An organic radical with 13 nuclei, in a field

An electron spin 1/2 has H = 80 Sᶻ + Σ A S·I (model values, MHz) with 1 × ¹⁴N (I = 1, A = 15), 9 × ²H (I = 1, A = 6) and 3 × ²H (I = 1, A = 3). Bound the lowest energy E at M = Sᶻ + Σ Iᶻ = −17/2, 1/2 and 9/2.

Bounds are rounded outwards (lower ones down, upper ones up), and the pieces' minima and the coefficients in Hψ/ψ are rounded down. Gains and percentages come from the printed bounds.

A star of bonds has no sign problem, so by Perron–Frobenius each group's total spin K is maximal in the lowest state, K = (1, 9, 3). Give each a piece A S·K + βSᶻ − μm, with m = Sᶻ + Kᶻ. These sum to H − μM if Σβ = 80 + 2μ, and then E ≥ μM + the sum of their minima. Their lower Breit–Rabi levels are −A/4 − μm − ½√(A²(K+½)² + 2Aβm + β²), or AK/2 ± β/2 − μm in the stretched states m = ±(K+½). With μ = 0, β = (50, 18, 12) gives E ≥ −34.395 − 38.273 − 11.170 = −83.838 at every M.

Barta's bound is E ≥ min Hψ/ψ for any ψ > 0, with the off-diagonal elements made negative. View a group as 2K qubits with n up, and take ψ = Π zⁿ. To the diagonal energy, flip-flops add −Σ|A|z(2K − n)/2 with the electron up, and −Σ|A|n/(2z) with it down.

M = −17/2. The basis state Sᶻ = −1/2, Kᶻ = (1, −6, −3) gives E ≤ −(80 + 15×1 − 6×6 − 3×3)/2 = −25. With μ = −3.3 the minima are:
  A = 15, β = 11, at m = 1/2: −3.75 + 1.65 − ½√(22.5² + 165 + 11²) ≥ −16.174
  A = 6, β = 52, at m = −11/2: −1.5 − 18.15 − ½√(57² − 3432 + 52²) ≥ −44.755
  A = 3, β = 10.4, at m = −5/2: −0.75 − 8.25 − ½√(10.5² − 156 + 10.4²) ≥ −12.950
So E ≥ −16.174 − 44.755 − 12.950 + 28.05 = −45.829. With z = (1.5, 0.61, 0.23), Hψ/ψ is at least:
  electron up, Σn = 4: −56.51 + 18.75n₁ + 4.83n₂ + 1.845n₃, least at (0, 0, 4): −49.13
  electron down, Σn = 5: −1 − 12.5n₁ − 7.919n₂ − 8.022n₃, least at (2, 0, 3): −50.066
So E ≥ −50.066 by Barta. Diagonalizing 27 states certifies [−39.5928, −39.5927], with ⟨Kᶻ⟩ ≈ (0.15, −5.64, −2.76).

M = 1/2. The basis state Sᶻ = −1/2, Kᶻ = (1, 3, −3) gives E ≤ −(80 + 15×1 + 6×3 − 3×3)/2 = −52. With μ = −1.8 the minima are:
  A = 15, β = 14, at m = 1/2: −3.75 + 0.9 − ½√(22.5² + 210 + 14²) ≥ −17.952
  A = 6, β = 48.4, at m = 3/2: −1.5 + 2.7 − ½√(57² + 871.2 + 48.4²) ≥ −38.996
  A = 3, β = 14, at m = −3/2: −0.75 − 2.7 − ½√(10.5² − 126 + 14²) ≥ −10.163
So E ≥ −17.952 − 38.996 − 10.163 − 0.9 = −68.011. With z = (2.1, 2.2, 1), Hψ/ψ is at least:
  electron up, Σn = 13: −158.3 + 23.25n₁ + 9.6n₂ + 3n₃, least at (0, 7, 6): −73.1
  electron down, Σn = 14: −1 − 11.072n₁ − 4.364n₂ − 3n₃, least at (2, 12, 0): −75.512
So E ≥ −75.512 by Barta. Diagonalizing 42 states certifies [−62.3246, −62.3245], with ⟨Kᶻ⟩ ≈ (0.69, 2.26, −2.06).

M = 9/2. The basis state Sᶻ = −1/2, Kᶻ = (1, 7, −3) gives E ≤ −(80 + 15×1 + 6×7 − 3×3)/2 = −64. With μ = −1.5 the minima are:
  A = 15, β = 19, at m = 1/2: −3.75 + 0.75 − ½√(22.5² + 285 + 19²) ≥ −19.973
  A = 6, β = 42, at m = 9/2: −1.5 + 6.75 − ½√(57² + 2268 + 42²) ≥ −37.415
  A = 3, β = 16, at m = −3/2: −0.75 − 2.25 − ½√(10.5² − 144 + 16²) ≥ −10.455
So E ≥ −19.973 − 37.415 − 10.455 − 6.75 = −74.593. With z = (2.7, 4, 1), Hψ/ψ is at least:
  electron up, Σn = 17: −264.5 + 27.75n₁ + 15n₂ + 3n₃, least at (0, 11, 6): −81.5
  electron down, Σn = 18: −1 − 10.278n₁ − 3.75n₂ − 3n₃, least at (2, 16, 0): −81.556
So E ≥ −81.556 by Barta. Diagonalizing 42 states certifies [−69.602, −69.601], with ⟨Kᶻ⟩ ≈ (0.84, 5.65, −1.55).

Each bound's distance from the upper end of E's enclosure, relative to that end's gain below the basis state. The last two bounds optimize a log ψ that is quadratic in the n's:
M | gain | pieces | Barta | quadratic, lower | quadratic, upper
−17/2 | 14.5927 | 43% | 72% | −39.90 (2.1%) | −39.5897 (0.021%)
1/2 | 10.3245 | 55% | 128% | −62.83 (4.9%) | −62.3189 (0.054%)
9/2 | 5.601 | 89% | 213% | −70.26 (12%) | −69.588 (0.23%)